Bottom of the lowest band, from local energies, in a body-centred cubic lattice with space group I4₁32

A particle in the infinite continuum has H = −∇² + V, where

V = 2.5 C₁ + 2 C₂
C₁ = sin(x + y) + sin(x − y) + cyclic
C₂ = sin 3x sin 2y cos z − cos 3x sin y sin 2z + cyclic

Lengths are in units of a/2π and energies of (2πħ/a)²/2m, for a cube of side a. Reciprocal vectors G = (h, j, l) have integer entries with h + j + l even, and |G|² = h² + j² + l². Bound the least energy E₀, which is measured from V's mean. “+ cyclic” adds the two images, under x → y → z → x, of all the terms before it in its sum.

Bounds are rounded outwards (lower ones down, upper ones up). Percentages come from the printed numbers.

Term by term V ≥ −(2.5×6 + 2×6) = −27, and subdividing the cell proves V ≥ v = −11.1. To improve on E₀ ≥ −11.1, write H = (∇ + ∇S)†·(∇ + ∇S) + ε, with S real and periodic. Here ε = V + ∇²S − |∇S|² is the local energy of exp(−S). The first term is nonnegative and annihilates exp(−S), so min ε ≤ E₀ ≤ max ε (Barta).

Build S from C₁ and C₂. Each symmetrized wave C below has −∇²C = tC, so its coefficient in ∇Cᵢ·∇Cⱼ is that in CᵢCⱼ times (tᵢ + tⱼ − t)/2.

wave | t | size at most
C₁ | 2 | 6
C₂ | 14 | 6
C₃ = sin 2x cos y sin z + cyclic | 6 | 3
C₄ = cos(2x + 2y) + cos(2x − 2y) + cyclic | 8 | 6
C₅ = sin 3x cos y − cos 3x sin z + cyclic | 10 | 6
C₆ = sin 2x sin 2y sin 2z | 12 | 1
C₇ = cos 3x cos 2y sin z + sin 3x cos y cos 2z + cyclic | 14 | 6
C₈ = cos 4x + cos 4y + cos 4z | 16 | 3
C₉ = cos 4x sin y cos z + cyclic | 18 | 3
C₁₀ = sin(3x + 3y) + sin(3x − 3y) + cyclic | 18 | 6
C₁₁ = cos 4x cos 2y − cos 4x cos 2z + cyclic | 20 | 6
C₁₂ = cos 4x cos 2y cos 2z + cyclic | 24 | 3
C₁₃ = sin 4x cos 3y sin z + sin 4x cos y sin 3z + cyclic | 26 | 6
C₁₄ = cos 4x sin 3y cos z − cos 4x sin y cos 3z + cyclic | 26 | 6
C₁₅ = sin 5x sin 2y cos z + cos 5x sin y sin 2z + cyclic | 30 | 6
C₁₆ = cos(4x + 4y) + cos(4x − 4y) + cyclic | 32 | 6
C₁₇ = sin 6x cos y sin z + cyclic | 38 | 3
C₁₈ = cos 5x sin 3y sin 2z − sin 5x sin 2y cos 3z + cyclic | 38 | 6
C₁₉ = cos 6x cos 2y + cos 6x cos 2z + cyclic | 40 | 6
C₂₀ = sin 5x sin 4y cos z − cos 5x sin y sin 4z + cyclic | 42 | 6
C₂₁ = sin 6x cos 3y sin z − sin 6x cos y sin 3z + cyclic | 46 | 6
C₂₂ = cos 4x cos 4y cos 4z | 48 | 1
C₂₃ = sin 5x sin 4y cos 3z + cos 5x sin 3y sin 4z + cyclic | 50 | 6
C₂₄ = cos 6x cos 4y − cos 6x cos 4z + cyclic | 52 | 6
C₂₅ = sin 6x cos 3y sin 3z + cyclic | 54 | 3
C₂₆ = cos 5x sin 5y sin 2z + cyclic | 54 | 3
C₂₇ = cos 6x cos 4y cos 2z + cos 6x cos 2y cos 4z + cyclic | 56 | 6

C₁² = 3 + 4 C₃ − (1/2) C₄, so |∇C₁|² = 6 − 4 C₃ + C₄
C₁C₂ = (1/2) C₅ + 3 C₆ + C₇ − C₉ − (1/2) C₁₀ − (1/2) C₁₄, so ∇C₁·∇C₂ = (3/2) C₅ + 6 C₆ + C₇ + C₉ + (1/2) C₁₀ + (5/2) C₁₄
C₂² = 3/4 + (3/4) C₃ − (1/8) C₄ + (1/4) C₂ − (1/4) C₈ − (3/8) C₁₁ + (1/4) C₁₂ + (1/4) C₁₃ − (1/2) C₁₅ + (1/8) C₁₆ − (1/4) C₁₇ − (1/4) C₁₈ − (1/8) C₁₉ + (1/4) C₂₀ + (1/4) C₂₁ − (3/4) C₂₂ − (1/4) C₂₃ + (1/8) C₂₄ + (1/4) C₂₅ + (1/4) C₂₆ + (1/8) C₂₇, so |∇C₂|² = 21/2 + (33/4) C₃ − (5/4) C₄ + (7/4) C₂ − (3/2) C₈ − (3/2) C₁₁ + (1/2) C₁₂ + (1/4) C₁₃ + (1/2) C₁₅ − (1/4) C₁₆ + (5/4) C₁₇ + (5/4) C₁₈ + (3/4) C₁₉ − (7/4) C₂₀ − (9/4) C₂₁ + (15/2) C₂₂ + (11/4) C₂₃ − (3/2) C₂₄ − (13/4) C₂₅ − (13/4) C₂₆ − (7/4) C₂₇

For S = s₁C₁ + s₂C₂, ε has mean −6 s₁² − 10.5 s₂², and its terms include C₁ times 2.5 − 2 s₁ and C₂ times 2 − 14 s₂ − 1.75 s₂².

The coefficients 1.25 and 1/7 would make ∇²S cancel V. Tuned for a term-by-term estimate, S = 0.2 C₁ + 0.14 C₂ gives
ε = −0.4458 + 2.1 C₁ + 0.0057 C₂ − 0.0017 C₃ − 0.0155 C₄ − 0.084 C₅ − 0.336 C₆ − 0.056 C₇ + 0.0294 C₈ − 0.056 C₉ − 0.028 C₁₀ + 0.0294 C₁₁ − 0.0098 C₁₂ − 0.0049 C₁₃ − 0.14 C₁₄ − 0.0098 C₁₅ + 0.0049 C₁₆ − 0.0245 C₁₇ − 0.0245 C₁₈ − 0.0147 C₁₉ + 0.0343 C₂₀ + 0.0441 C₂₁ − 0.147 C₂₂ − 0.0539 C₂₃ + 0.0294 C₂₄ + 0.0637 C₂₅ + 0.0637 C₂₆ + 0.0343 C₂₇.
The waves add up to at most 17.510 in size, so E₀ ≥ −17.96, which is no better than v.

Tuned for the true minimum, S = 0.51 C₁ + 0.12 C₂ gives
ε = −1.7118 + 1.48 C₁ + 0.2948 C₂ + 0.9216 C₃ − 0.2421 C₄ − 0.1836 C₅ − 0.7344 C₆ − 0.1224 C₇ + 0.0216 C₈ − 0.1224 C₉ − 0.0612 C₁₀ + 0.0216 C₁₁ − 0.0072 C₁₂ − 0.0036 C₁₃ − 0.306 C₁₄ − 0.0072 C₁₅ + 0.0036 C₁₆ − 0.018 C₁₇ − 0.018 C₁₈ − 0.0108 C₁₉ + 0.0252 C₂₀ + 0.0324 C₂₁ − 0.108 C₂₂ − 0.0396 C₂₃ + 0.0216 C₂₄ + 0.0468 C₂₅ + 0.0468 C₂₆ + 0.0252 C₂₇.
At (0, 0, 3π/2), ε ≈ −5.21, and subdivision proves −5.29 ≤ ε ≤ 5.5 everywhere.

Since min ε is concave in S, it can be maximized numerically, and then proved by subdivision. The listed waves join S in order of their terms' sizes in the last ε above. The shortfall is measured from the upper end of −4.3610 ≤ E₀ ≤ −4.3609, which Ritz's method and a Schur complement give in 521 fully symmetric functions (the ground state is positive, so it has that symmetry).

waves in S | rounded coefficients of C₁, C₂ | E₀ ≥ | relative shortfall | time
C₁ and C₂ | 0.51, 0.12 | −5.29 | 21% | 6.0 s
+ C₃, C₁₄ | 0.61, 0.14 | −4.84 | 11% | 0.7 s
+ C₄, C₅, C₆ | 0.62, 0.14 | −4.74 | 8.7% | 0.7 s
+ C₇, C₉, C₁₀, C₂₁, C₂₃ | 0.61, 0.14 | −4.68 | 7.3% | 0.99 s
+ C₈, C₁₁, C₁₂, C₁₃, C₁₅, C₁₆, C₁₇, C₁₈, C₁₉, C₂₀, C₂₂, C₂₄, C₂₅, C₂₆, C₂₇ | 0.75, 0.11 | −4.450 | 2.0% | 1.9 s

The dual of the first row minimizes the energy over densities subject only to the uncertainty relation ⟨−∇²⟩ ≥ ⟨C₁⟩²/⟨6 − 4 C₃ + C₄⟩ and those for other mixtures of C₁ and C₂. These means are uncertified:

mean of | relaxed density | ground state
C₁ | −2.2 | −2.2
C₂ | −0.69 | −0.32
−∇² | 1.7 | 1.7

Second-order perturbation theory gives −2.5²×3/2 − 2²×(3/4)/14 ≈ −9.589, which is provably too low, by about 120% of |E₀|.